Bounds on ground-state correlations in the Hubbard model on a two-dimensional net with hexagons and two sites per cell at n = 1

Spin-½ electrons move on an infinite two-dimensional lattice with sites A and B in each cell. Each cell's bonds, with the far end's cell offset in brackets, are of two types:
  α: A–B, B–A(1,0)
  β: A–A(1,1)
Coordination numbers are 4 for A, and 2 for B.

  H = −Σ_bonds t T_ij + Σ_sites (U/2) q_i²,

with T_ij = Σ_σ (c†_iσ c_jσ + h.c.) and q_i = n_i − 1. Here t = 1 and U = 2. There is n = 1 electron per site, and e is the ground-state energy per site. What can be proved about ⟨q(A00)²⟩ and ⟨S(A00)·S(A11)⟩, with S_i the spin at i, and about other local means, in any ground state averaged over the translations and point symmetries of H? Sites are named by position, so B10 is site B of cell (1,0).

Bounds and proved ranges are rounded outwards (lower ends down, upper ends up). Percentages and ratios come from the printed numbers.

Averaging also over spin rotations and the particle–hole symmetry changes none of the means bounded here. The state's expectation values (moments) have the given density, and obey four more kinds of constraint. Minimizing and maximizing a mean over all symmetric moments that do so is a semidefinite program, whose dual certifies the range.

Positivity: ⟨O†O⟩ ≥ 0 for every O on one bond, and for all linear combinations of the following. Operators are taken from windows: those of radius 0 to 3, counted in bonds, around the site B00 hold 1, 3, 9 and 21 sites. The largest supplies c_i; b_i. That of radius 2 supplies S_i; {n_i, n_i²}; c_i c_i; c†_i c_j; c_i c_j; q_i c_j; S_i c_j; c†_i c_j c_j; S_i S_j; S_i b_j. Here a pair i, j is a bond; b_iσ = (2n_i,−σ − 1)c_iσ. Adjoints and all spin components are included. Positivity is also imposed for all O on the sites A00 B00 A11 B11. These involve 826 moments and give e ≥ −1.116.

Energy: a ground state lies below every trial state. Uncorrelated sites, filled at random so as to minimize just the on-site terms, have energy 0. A Hartree–Fock state in a doubled cell (local spins up to 0.22, hardly any net spin) gives e ≤ −1.008. Separate strips holding 11/12 of the bonds, in matrix-product states of bond dimension 50, give e ≤ −0.822. So the moments' energy is held below −1.008.

Stationarity: ⟨[H, O]⟩ = 0 for every number-conserving O. A search among O of low degree gave 15 independent equations with no new moments, raising the bound to −1.112. Examples follow. We write P_ij = c†_i↑ c†_i↓ c_j↓ c_j↑ + h.c., X_ij = Σ_σ (c†_iσ c_jσ + h.c.)(n_i,−σ − ½), Y_ij = Σ_σ (c†_iσ c_jσ + h.c.)(n_i,−σ − n_j,−σ)², S_ij = ½ c†_i σ c_j + h.c. (σ being the Pauli matrices) and R_kij = c†_k↑ c†_k↓ (c_i↓ c_j↑ + c_j↓ c_i↑) + h.c.
O = Σ_σ (n_i,−σ − ½) c†_iσ c_jσ − h.c., with i = A10, j = B10, gives after merging equivalent terms
  −1 + 2⟨q(A10)²⟩ − ⟨q(A10) q(B10)⟩ + 4⟨S(A10)·S(B10)⟩ + 2⟨P(A10,B10)⟩ + ⟨Y(A10,B10)⟩ + ⟨X(A10,A20)⟩ − ⟨q(A10) T(B10,A21)⟩ + 4⟨S(A10)·S(B10,A21)⟩ + 2⟨R(A10,B10,A21)⟩ − 0.5⟨q(A10) T(B00,B10)⟩ + 2⟨S(A10)·S(B00,B10)⟩ + ⟨R(A10,B00,B10)⟩ = 0.
Without stationarity, the moments found at the lowest and highest ⟨q(A00)²⟩ make it −1.36 and 1.23.
O = Σ_σ (n_i,−σ − ½) c†_iσ c_jσ − h.c., with i = A22, j = A11, gives after merging equivalent terms
  −1 + 2⟨q(A11)²⟩ + 2⟨X(A11,B12)⟩ − ⟨q(A11) q(A22)⟩ + 4⟨S(A11)·S(A22)⟩ + 2⟨P(A11,A22)⟩ + ⟨Y(A11,A22)⟩ + ⟨X(A00,A22)⟩ − ⟨q(A22) T(A11,B12)⟩ + 4⟨S(A22)·S(A11,B12)⟩ + 2⟨R(A22,A11,B12)⟩ − 0.5⟨q(A22) T(A11,A33)⟩ + 2⟨S(A22)·S(A11,A33)⟩ + ⟨R(A22,A11,A33)⟩ = 0.
Without stationarity, the moments found at the lowest and highest ⟨q(A00)²⟩ make it −1.04 and 1.01.
O = Σ_σ (n_i,−σ − ½) c†_iσ c_jσ − h.c., with i = B10, j = A10, gives after merging equivalent terms
  −1 + 2⟨q(B10)²⟩ − ⟨q(A10) q(B10)⟩ + 4⟨S(A10)·S(B10)⟩ + 2⟨P(A10,B10)⟩ + ⟨Y(A10,B10)⟩ + 2⟨X(B10,A21)⟩ + ⟨X(B00,B10)⟩ − 0.5⟨q(B10) T(A10,A20)⟩ + 2⟨S(B10)·S(A10,A20)⟩ + ⟨R(B10,A10,A20)⟩ = 0.
Without stationarity, the moments found at the lowest and highest ⟨q(A00)²⟩ make it −0.76 and 0.28.

Stability: the state is a ground state of H − μN for some chemical potential μ, so ⟨O†[H − μN, O]⟩ ≥ 0. This is imposed for linear combinations of one-site operators from the window of radius 2. Particle–hole symmetry allows μ = 0, so they may add or remove particles. For Hermitian O it is the sum rule ⟨[O, [H, O]]⟩ ≥ 0:
  O = q(A00) gives 2⟨T(A00,B00)⟩ + 2⟨T(A00,A11)⟩ ≥ 0.

The table has the proved ranges as constraints are added, and then as some are weakened again.
constraints | ⟨q(A00)²⟩ | ⟨S(A00)·S(A11)⟩ | seconds
single bonds and energy | 0.030 to 0.888 | −0.727 to 0.231 | <0.1
positivity and energy | 0.216 to 0.590 | −0.259 to 0.095 | 4
+ stationarity | 0.316 to 0.497 | −0.231 to 0.076 | 3
+ stability | 0.316 to 0.490 | −0.231 to 0.075 | 4
no energy ceiling | 0.249 to 0.497 | −0.332 to 0.107 | 4
no energy ceiling and no stability | 0.000 to 1.000 | −0.422 to 0.250 | 3
For ⟨q(A00)²⟩, stationarity narrows the range by 52%, and stability then narrows it by 3.9%. With no ceiling it is 1.4 times as wide, and there stability cuts 75% of the range. For ⟨S(A00)·S(A11)⟩, stationarity narrows the range by 13%. With no ceiling it is 1.4 times as wide, and there stability cuts 35% of the range.

With all constraints, the proved ranges are these, beside uncertified values.
mean | bonds apart | proved range | best trial state
⟨q(A00)²⟩ | 0 | 0.316 to 0.490 | 0.480
⟨q(B00)²⟩ | 0 | 0.195 to 0.475 | 0.403
⟨T(A00,A11)⟩ | 1 | 0.408 to 0.986 | 0.743
⟨T(A00,B00)⟩ | 1 | 0.818 to 1.189 | 1.078
⟨S(A00)·S(A11)⟩ | 1 | −0.231 to 0.075 | −0.062
⟨S(A00)·S(B00)⟩ | 1 | −0.296 to −0.050 | −0.131
⟨S(B00)·S(A11)⟩ | 2 | −0.313 to 0.151 | 0.022
⟨S(A00)·S(A10)⟩ | 2 | −0.225 to 0.222 | 0.010
⟨S(A00)·S(A22)⟩ | 2 | −0.474 to 0.250 | 0.010
⟨q(A00) q(A11)⟩ | 1 | −0.236 to 0.119 | −0.069
⟨q(A00) q(B00)⟩ | 1 | −0.221 to −0.014 | −0.145
⟨q(B00) q(A11)⟩ | 2 | −0.193 to 0.179 | −0.001
⟨q(B00) q(B10)⟩ | 2 | −0.245 to 0.212 | −0.015
⟨q(A00) q(A22)⟩ | 2 | −0.403 to 0.408 | −0.001
⟨P(A00,B00)⟩ | 1 | 0.024 to 0.199 | 0.145
⟨P(A00,A11)⟩ | 1 | −0.086 to 0.196 | 0.069

The sign of the spin correlation is antiferromagnetic for ⟨S(A00)·S(B00)⟩, and left open for ⟨S(A00)·S(A11)⟩, ⟨S(B00)·S(A11)⟩, ⟨S(A00)·S(A10)⟩ and ⟨S(A00)·S(A22)⟩. The energy itself is known to 10% of the 1.008 gained over the uncorrelated sites: −1.112 ≤ e ≤ −1.008.